H₄³⁺ as an irregular cluster: a two-sided bound from Temple's inequality, with the next level bounded by Sturmians

An electron moves around these fixed nuclei, with positions (x, y, z) in bohr:
  1: charge 1 at (−0.8, −0.2, 0.2)
  2: charge 1 at (0, −0.3, −0.3)
  3: charge 1 at (0, 0.7, 0)
  4: charge 1 at (0.8, −0.2, 0.2)
E is the ground-state energy. In atomic units, without the constant repulsion between the nuclei, H = −∇²/2 + V, where V is the sum over the nuclei of −(charge)/(distance from the nucleus). Write Δ for ∇².
A variational calculation with many Gaussians gives E ≈ −3.3903 (computed). It guides the search, but the proof does not rely on it. The task is to bound E from both sides, without a basis set. Proved bounds are rounded outwards at each step, and the window comes from the printed bounds.

Let E₁ be the next level among states that are even in x, as the lowest one is. On these states (H − E)(H − E₁) ≥ 0, as no level lies between. For a trial state with mean ⟨H⟩ < E₁ and variance σ² = ⟨H²⟩ − ⟨H⟩², that gives
  ⟨H⟩ − σ²/(E₁ − ⟨H⟩) ≤ E ≤ ⟨H⟩ (Temple's inequality).
E₁ may be replaced by a proved lower bound that is still above ⟨H⟩, but not by a variational estimate, which is too high. So first bound E₁ from below.

Let T = (k² − ∇²)/2. By the Birman–Schwinger principle, H has as many levels below −k²/2 as −kT⁻¹V has eigenvalues above k. For one nucleus of charge Z, that operator's eigenvalues are Z/n, and its eigenfunctions are the Sturmians of shell n, which are hydrogen-like orbitals that all have the exponent k. Keep the shells n ≤ N on each nucleus, and raise its other eigenvalues to Z/(N + 1). In the inner product ⟨f|T|g⟩, that gives
  −kT⁻¹V ≤ C + F,
where the number C is the sum of Z/(N + 1) over the nuclei, and F is the sum of Z(1/n − 1/(N + 1)) times the projection on each shell that is kept. F has finite rank, so its eigenvalues are those of a small matrix of the Sturmians' overlaps. These are polynomials times exponentials, such as (1 + kR) exp(−kR) for two 1s Sturmians a distance R apart. If C plus F's second largest eigenvalue on these states is at most k, then E₁ ≥ −k²/2. Each step tries one more shell on each group of nuclei, up to N = 3, and keeps the best if it gains enough. Here are the smallest such k, rounded up, as shells are added, where N is listed for the groups of nuclei {1, 4}, {2} and {3}:
  N | size of the matrix | C | k | F's two largest eigenvalues | −k²/2, rounded down
  1, 1, 1 | 3 | 2.000 | 2.39 | 0.881, 0.387 | −2.86
  2, 1, 1 | 7 | 1.667 | 2.13 | 1.218, 0.460 | −2.27 (kept)
  1, 2, 1 | 6 | 1.833 | 2.29 | 1.058, 0.455 | −2.63
  1, 1, 2 | 6 | 1.833 | 2.36 | 1.016, 0.522 | −2.79
  3, 1, 1 | 16 | 1.500 | 2.07 | 1.399, 0.568 | −2.15
  2, 2, 1 | 10 | 1.500 | 2.05 | 1.410, 0.542 | −2.11 (kept)
  2, 1, 2 | 10 | 1.500 | 2.08 | 1.381, 0.577 | −2.17
  3, 2, 1 | 19 | 1.333 | 2.01 | 1.585, 0.672 | −2.03
  2, 3, 1 | 16 | 1.417 | 2.04 | 1.495, 0.617 | −2.09
  2, 2, 2 | 13 | 1.333 | 1.99 | 1.583, 0.652 | −1.99 (kept)
  3, 2, 2 | 22 | 1.167 | 1.95 | 1.761, 0.777 | −1.91 (kept)
  2, 3, 2 | 19 | 1.250 | 1.98 | 1.669, 0.723 | −1.97
  2, 2, 3 | 19 | 1.250 | 1.98 | 1.667, 0.729 | −1.97
One more step, not shown, raises the bound by less than 5% of its distance from the computed E, so it is not kept. At k = 1.95, the condition was verified in interval arithmetic, which proves E₁ ≥ −1.91.

Terms that are alike share a coefficient, and are written as sums:
  Σ is over all the nuclei
  Σ_C is over nucleus 3
  Σ_K is over the pairs (1, 2) and (4, 2), 0.95 apart
  Σ_L is over the pair (2, 3), 1.0 apart
  Σ_M is over the pairs (1, 3) and (4, 3), 1.2 apart
  Σ_T is over the triples (1, 2, 3) and (4, 2, 3)
Inside a sum, a, b and d are the electron's distances from the first, second and third nucleus. So |∇a| = 1 and Δa = 2/a, and c = ∇a·∇b is the cosine of the angle between the directions to the two nuclei. Also r² = x² + y² + z².

Now take ψ = P, with P a combination of Slater-like functions, so that Hψ = VP − ΔP/2. The variance is the mean square of Hψ/ψ − ⟨H⟩, the deviation of the local energy. The tables of regions show where that is large, but do not steer the search. Each round scans a fixed list of functions, with exponents and constants sized from the variational calculation, skipping any that are nearly combinations of those in use. Of the candidates that do not raise ⟨H⟩ too far, it keeps the one that gives the least σ². The others shown are sampled afterwards, favouring a low σ² or ⟨H⟩ but leaving out near-ties with the one kept. These rounds are only computed, and the last state is then treated rigorously.

Using the computed E, draw an exponent at random near 0.9√(−2E), and round it. Start with equal orbitals on all the nuclei, P = Σ(exp(−2.2a)).
Then ⟨H⟩ ≈ −3.29 and σ² ≈ 1.8. Temple's correction is about 1.8/1.4 ≈ 1.3.

Round 1. The variance comes from these regions:
  region | probability | share of σ² | mean deviation there
  within 0.3 of nucleus 1 or 4 | 6% | 47% | 2.4
  within 0.3 of nucleus 2 | 4% | 13% | 1.0
  within 0.3 of nucleus 3 | 3% | 21% | 2.1
  elsewhere | 87% | 19% | −0.3
Some of the candidates have these Laplacians:
  f = Σ_L(b exp(−2.2a)), Δf = Σ_L((2/b − 4.4b/a + 4.84b − 4.4c) exp(−2.2a)).
  f = Σ_K((a + b)² exp(−1.1a − 1.1b)), Δf = Σ_K((4(a + b)/a − 2.2(a + b)²/a + 4(a + b)/b − 2.2(a + b)²/b + 4(1 + c) − 8.8(1 + c)(a + b) + 2.42(1 + c)(a + b)²) exp(−1.1a − 1.1b)).
With the coefficients that minimize σ² for each of the 90 candidates, the results include:
  function | its coefficient | ⟨H⟩ | σ²
  Σ_T(exp(−0.74a − 0.74b − 0.74d)) | 7.2 | −3.3813 | 0.0308
  Σ_L(b exp(−2.2a)) | 0.39 | −3.2890 | 1.72
  Σ_T((a + b + d) exp(−0.74a − 0.74b − 0.74d)) | 1.1 | −3.2753 | 0.336
  Σ_K((a + b)² exp(−1.1a − 1.1b)) | 0.37 | −3.1026 | 0.748
Keep Σ_T(exp(−0.74a − 0.74b − 0.74d)). Rounded, P = Σ(exp(−2.2a)) + 7 Σ_T(exp(−0.74a − 0.74b − 0.74d)).
Then ⟨H⟩ ≈ −3.381 and σ² ≈ 0.031. Temple's correction is about 0.031/1.5 ≈ 0.021.

Round 2. The variance comes from these regions:
  region | probability | share of σ² | mean deviation there
  within 0.3 of nucleus 1 or 4 | 4% | 5% | −0.07
  within 0.3 of nucleus 2 | 4% | 6% | −0.15
  within 0.3 of nucleus 3 | 3% | 13% | 0.27
  in between | 89% | 74% | within ±0.005
  over 2 from every nucleus | under 0.5% | 2% | 0.36
Some of the candidates have these Laplacians:
  f = Σ_C(exp(−2.2a)/(2 + a)), Δf = Σ_C((−4.4/(a(2 + a)) + 4.84/(2 + a) − 2/(a(2 + a)²) + 4.4/(2 + a)² + 2/(2 + a)³) exp(−2.2a)).
  f = y exp(−4√(2 + r²)), Δf = (16r²y/(2 + r²) + 4r²y/((2 + r²)√(2 + r²)) − 20y/√(2 + r²)) exp(−4√(2 + r²)).
  f = Σ_L(exp(−2.2b)/(1 + a)), Δf = Σ_L((−4.4/(b(1 + a)) + 4.84/(1 + a) − 2/(a(1 + a)²) + 4.4c/(1 + a)² + 2/(1 + a)³) exp(−2.2b)).
  f = Σ_M(exp(−1.1a − 1.1b)), Δf = Σ_M((−2.2/a − 2.2/b + 2.42(1 + c)) exp(−1.1a − 1.1b)).
  f = y exp(−4√(0.5 + r²)), Δf = (16r²y/(0.5 + r²) + 4r²y/((0.5 + r²)√(0.5 + r²)) − 20y/√(0.5 + r²)) exp(−4√(0.5 + r²)).
  f = Σ_C(exp(−4a)), Δf = Σ_C((16 − 8/a) exp(−4a)).
With the coefficients that minimize σ² for each of the 89 candidates, the results include:
  function | its coefficient | ⟨H⟩ | σ²
  Σ_C(exp(−2.2a)/(2 + a)) | −0.39 | −3.3827 | 0.0275
  y exp(−4√(2 + r²)) | −150 | −3.3870 | 0.0207
  Σ_L(exp(−2.2b)/(1 + a)) | −0.62 | −3.3835 | 0.0248
  Σ_M(exp(−1.1a − 1.1b)) | −0.69 | −3.3834 | 0.0277
  y exp(−4√(0.5 + r²)) | −12 | −3.3862 | 0.0187
  Σ_C(exp(−4a)) | −0.12 | −3.3819 | 0.0283
Keep y exp(−4√(0.5 + r²)). Rounded, P = Σ(exp(−2.2a)) + 7.5 Σ_T(exp(−0.74a − 0.74b − 0.74d)) − 10y exp(−4√(0.5 + r²)).
Then ⟨H⟩ ≈ −3.386 and σ² ≈ 0.019. Temple's correction is about 0.019/1.5 ≈ 0.013.

Round 3. The variance comes from these regions:
  region | probability | share of σ² | mean deviation there
  within 0.3 of nucleus 1 or 4 | 4% | 5% | −0.12
  within 0.3 of nucleus 2 | 4% | 11% | −0.07
  within 0.3 of nucleus 3 | 3% | 20% | 0.22
  in between | 89% | 61% | within ±0.005
  over 2 from every nucleus | under 0.5% | 3% | 0.37
Some of the candidates have these Laplacians:
  f = Σ_M(a² exp(−2.2b)), Δf = Σ_M((6 − 4.4a²/b + 4.84a² − 8.8ac) exp(−2.2b)).
  f = Σ_M(exp(−1.76a − 0.44b)), Δf = Σ_M((−3.52/a − 0.88/b + 0.1936(17 + 8c)) exp(−1.76a − 0.44b)).
  f = Σ_M(ab exp(−3a − 3b)), Δf = Σ_M((2a/b + 2b/a − 6a(2 + c) − 6b(2 + c) + 2c + 18ab(1 + c)) exp(−3a − 3b)).
  f = z² exp(−4√(2 + r²)), Δf = (2 + 16r²z²/(2 + r²) + 4r²z²/((2 + r²)√(2 + r²)) − 28z²/√(2 + r²)) exp(−4√(2 + r²)).
With the coefficients that minimize σ² for each of the 88 candidates, the results include:
  function | its coefficient | ⟨H⟩ | σ²
  Σ_M(a² exp(−2.2b)) | −0.072 | −3.3881 | 0.0147
  Σ_M(exp(−1.76a − 0.44b)) | 0.17 | −3.3864 | 0.0182
  Σ_M(ab exp(−3a − 3b)) | 9.9 | −3.3872 | 0.0122
  z² exp(−4√(2 + r²)) | no gain (meaning under about 1%)
  Σ_C(exp(−4a)) | −0.16 | −3.3867 | 0.0144
Keep Σ_M(ab exp(−3a − 3b)). Rounded, P = Σ(exp(−2.2a)) + 6 Σ_T(exp(−0.74a − 0.74b − 0.74d)) − 13y exp(−4√(0.5 + r²)) + 10 Σ_M(ab exp(−3a − 3b)).
Then ⟨H⟩ ≈ −3.3872 and σ² ≈ 0.012. Temple's correction is about 0.012/1.5 ≈ 0.0080.

Round 4. The variance comes from these regions:
  region | probability | share of σ² | mean deviation there
  within 0.3 of nucleus 1 or 4 | 4% | 8% | −0.06
  within 0.3 of nucleus 2 | 4% | 9% | −0.02
  within 0.3 of nucleus 3 | 3% | 5% | 0.14
  in between | 89% | 74% | within ±0.005
  over 2 from every nucleus | under 0.5% | 4% | 0.36
Some of the candidates have these Laplacians:
  f = Σ_K(b² exp(−2.2a)), Δf = Σ_K((6 − 4.4b²/a + 4.84b² − 8.8bc) exp(−2.2a)).
  f = Σ_M(exp(−2.2a)/(1 + b)), Δf = Σ_M((−4.4/(a(1 + b)) + 4.84/(1 + b) − 2/(b(1 + b)²) + 4.4c/(1 + b)² + 2/(1 + b)³) exp(−2.2a)).
With the coefficients that minimize σ² for each of the 87 candidates, the results include:
  function | its coefficient | ⟨H⟩ | σ²
  z² exp(−4√(2 + r²)) | 29 | −3.3872 | 0.0115
  Σ_K(b² exp(−2.2a)) | −0.076 | −3.3878 | 0.0103
  Σ_M(exp(−2.2a)/(1 + b)) | no gain
  Σ_M(a² exp(−2.2b)) | −0.044 | −3.3883 | 0.0105
  y exp(−4√(2 + r²)) | −83 | −3.3882 | 0.0106
Keep Σ_K(b² exp(−2.2a)). Rounded, P = Σ(exp(−2.2a)) + 5.4 Σ_T(exp(−0.74a − 0.74b − 0.74d)) − 10y exp(−4√(0.5 + r²)) + 10 Σ_M(ab exp(−3a − 3b)) − 0.08 Σ_K(b² exp(−2.2a)).
Then ⟨H⟩ ≈ −3.3874 and σ² ≈ 0.011. Temple's correction is about 0.011/1.5 ≈ 0.0073.

Round 5. The variance comes from these regions:
  region | probability | share of σ² | mean deviation there
  within 0.3 of nucleus 1 or 4 | 4% | 4% | −0.02
  within 0.3 of nucleus 2 | 4% | 7% | 0.01
  within 0.3 of nucleus 3 | 3% | 14% | 0.22
  in between | 89% | 73% | −0.01
  over 2 from every nucleus | under 0.5% | 2% | 0.24
Some of the candidates have these Laplacians:
  f = Σ_M((b − a) exp(−2.2b)), Δf = Σ_M((−2/a + 2/b − 8.8 + 4.4a/b − 4.84a + 4.84b + 4.4c) exp(−2.2b)).
  f = x² exp(−4√(2 + r²)), Δf = (2 + 16r²x²/(2 + r²) + 4r²x²/((2 + r²)√(2 + r²)) − 28x²/√(2 + r²)) exp(−4√(2 + r²)).
  f = Σ_L((b² − a²) exp(−6b)), Δf = Σ_L((12a²/b − 36b − 36a² + 24ac + 36b²) exp(−6b)).
With the coefficients that minimize σ² for each of the 86 candidates, the results include:
  function | its coefficient | ⟨H⟩ | σ²
  Σ_M(exp(−1.1a − 1.1b)) | no gain
  Σ_M(a² exp(−2.2b)) | −0.044 | −3.3889 | 0.00836
  Σ_L(exp(−2.2b)/(1 + a)) | −0.42 | −3.3882 | 0.00807
  Σ_M((b − a) exp(−2.2b)) | 0.056 | −3.3883 | 0.00839
  Σ_M(exp(−2.2a)/(1 + b)) | 0.12 | −3.3879 | 0.00996
  x² exp(−4√(2 + r²)) | no gain
  Σ_L((b² − a²) exp(−6b)) | 0.044 | −3.3879 | 0.00962
Keep Σ_L(exp(−2.2b)/(1 + a)). Rounded, P = Σ(exp(−2.2a)) + 5.6 Σ_T(exp(−0.74a − 0.74b − 0.74d)) − 10y exp(−4√(0.5 + r²)) + 6 Σ_M(ab exp(−3a − 3b)) − 0.1 Σ_K(b² exp(−2.2a)) − 0.4 Σ_L(exp(−2.2b)/(1 + a)).
Then ⟨H⟩ ≈ −3.3883 and σ² ≈ 0.0081. Temple's correction is about 0.0081/1.5 ≈ 0.0054.
One more round still finds a gain, but only five rounds were planned, so stop here.

For the last state kept, integration with interval arithmetic on boxes, with separate bounds at the nuclei and far away, gives −3.38877 ≤ ⟨H⟩ ≤ −3.38774 and σ² ≤ 0.00821. Temple's correction is at most 0.00821/1.47 ≤ 0.00559, which proves −3.39436 ≤ E ≤ −3.38774, a window of 0.0066.